The hyperfine ground state of an organic triplet with 9 nuclei

A spin 1, S₁, has H = Σ A S₁·I (model values, MHz) with 1 × ¹⁴N (I = 1, A = 50), 4 × ¹H (I = 1/2, A = 10), 2 × ¹H (I = 1/2, A = 5) and 2 × ¹³C (I = 1/2, A = −2). Bound the lowest energy E₀.

Bounds are rounded outwards (lower ones down, upper ones up), term by term in the sums for δ. Errors come from the printed bounds.

E₀ is at least the sum of the minima of H's parts, and for spins a ≤ b a dot product lies between −a(b+1) and ab. Nucleus by nucleus, E₀ ≥ −50×1×(1 + 1) − 4×10×(1/2)×(1 + 1) − 2×5×(1/2)×(1 + 1) − 2×2×1×(1/2) = −152.

Call the groups' total spins S₂ to S₅. A star of bonds has no sign problem, so by Perron–Frobenius the ground state has each at its largest size, K = 1 for S₂, 4×1/2 = 2 for S₃, 2×1/2 = 1 for S₄ and 2×1/2 = 1 for S₅. Lieb–Mattis gives its total spin, S = |1 + 2 + 1 − 1 − 1| = 2. The collinear state gives E₀ ≤ −1×(50×1 + 10×2 + 5×1 + 2×1) = −77, and group by group E₀ ≥ −50×1×(1 + 1) − 10×1×(2 + 1) − 5×1×(1 + 1) − 2×1×1 = −142.

Slice the couplings into nested layers, each with one coupling to a sum of spins S(…):
  40 S₁·S₂ ≥ −40×1×(1 + 1) = −80
  5 S₁·S(2,3) ≥ −5×1×(3 + 1) = −20
  5 S₁·S(2,3,4) ≥ −5×1×(4 + 1) = −25
  −2 S₁·S₅ ≥ −2×1×1 = −2
So E₀ ≥ −127.

The negative couplings give at least −2, and the positive ones can be treated better. Split S₁ into 2 spins 1/2, and minimize each alone. For spin 1/2 and A > 0 the ground state has every group up and the central spin down, mixed with single flip-flops. Its energy is −ΣAK/2 − δ, where the secular equation reads δ = Σ A²K/(2ΣAK + 2δ − A). Here 2ΣAK = 150 and A²K = 50²×1 = 2500, 10²×2 = 200, 5²×1 = 25. The right side falls with δ, so upper and lower bounds alternate, starting from half the largest A:
  δ ≤ 25 gives δ ≥ 2500/150 + 200/190 + 25/195 ≥ 16.66 + 1.05 + 0.12 = 17.83
  δ ≥ 17.83 gives δ ≤ 2500/135.66 + 200/175.66 + 25/180.66 ≤ 18.43 + 1.14 + 0.14 = 19.71
  δ ≤ 19.71 gives δ ≥ 2500/139.42 + 200/179.42 + 25/184.42 ≥ 17.931 + 1.114 + 0.135 = 19.18
  δ ≥ 19.18 gives δ ≤ 2500/138.36 + 200/178.36 + 25/183.36 ≤ 18.069 + 1.122 + 0.137 = 19.328
So E₀ ≥ −2 − 2×(150/4 + 19.328) = −115.656.

From above, couple spins of sizes a and b to c (a ⊗ b → c), step by step. In a coupled state Sᵢ acts as gᵢS(X) (projection theorem), with g = 1 at first. Joining X to Y adds the energy G times the product S(X)·S(Y), where G = Σ A gᵢgⱼ over the bonds between them:
  Align S(1,5) to 2: g = 1/2, inner bonds −2×1 = −2.
  Align S(3,4) to 3: g = 1/3 for spin 1 and 2/3 for spin 2.
  S(1,5) with S₂, 2 ⊗ 1 → 1: product (2 − 6 − 2)/2 = −3, G = 50×(1/2) = 25, energy −75; g scales by (6 − 3)/2 = 3/2 and −1/2.
  S(1,2,5) with S(3,4), 1 ⊗ 3 → 2: product (6 − 2 − 12)/2 = −4, G = 10×(2/3)×(3/4) + 5×(1/3)×(3/4) = 6.25, energy −25.
So E₀ ≤ −2 − 75 − 25 = −102, with S = 2.

Diagonalizing 50 states certifies −111.88 ≤ E₀ ≤ −111.87 MHz. Measured from the upper end, and relative to the 34.87 that it gains below the collinear state, the errors are 115% for nuclei, 86% for groups, 43% for layers, 11% for δ and 28% for the coupled state. At total Sᶻ = 2, ⟨Sᶻ⟩ ≈ −0.461 for S₁, 0.498 for S₂, 1.723 for S₃, 0.904 for S₄ and −0.665 for S₅, which add up to it apart from rounding.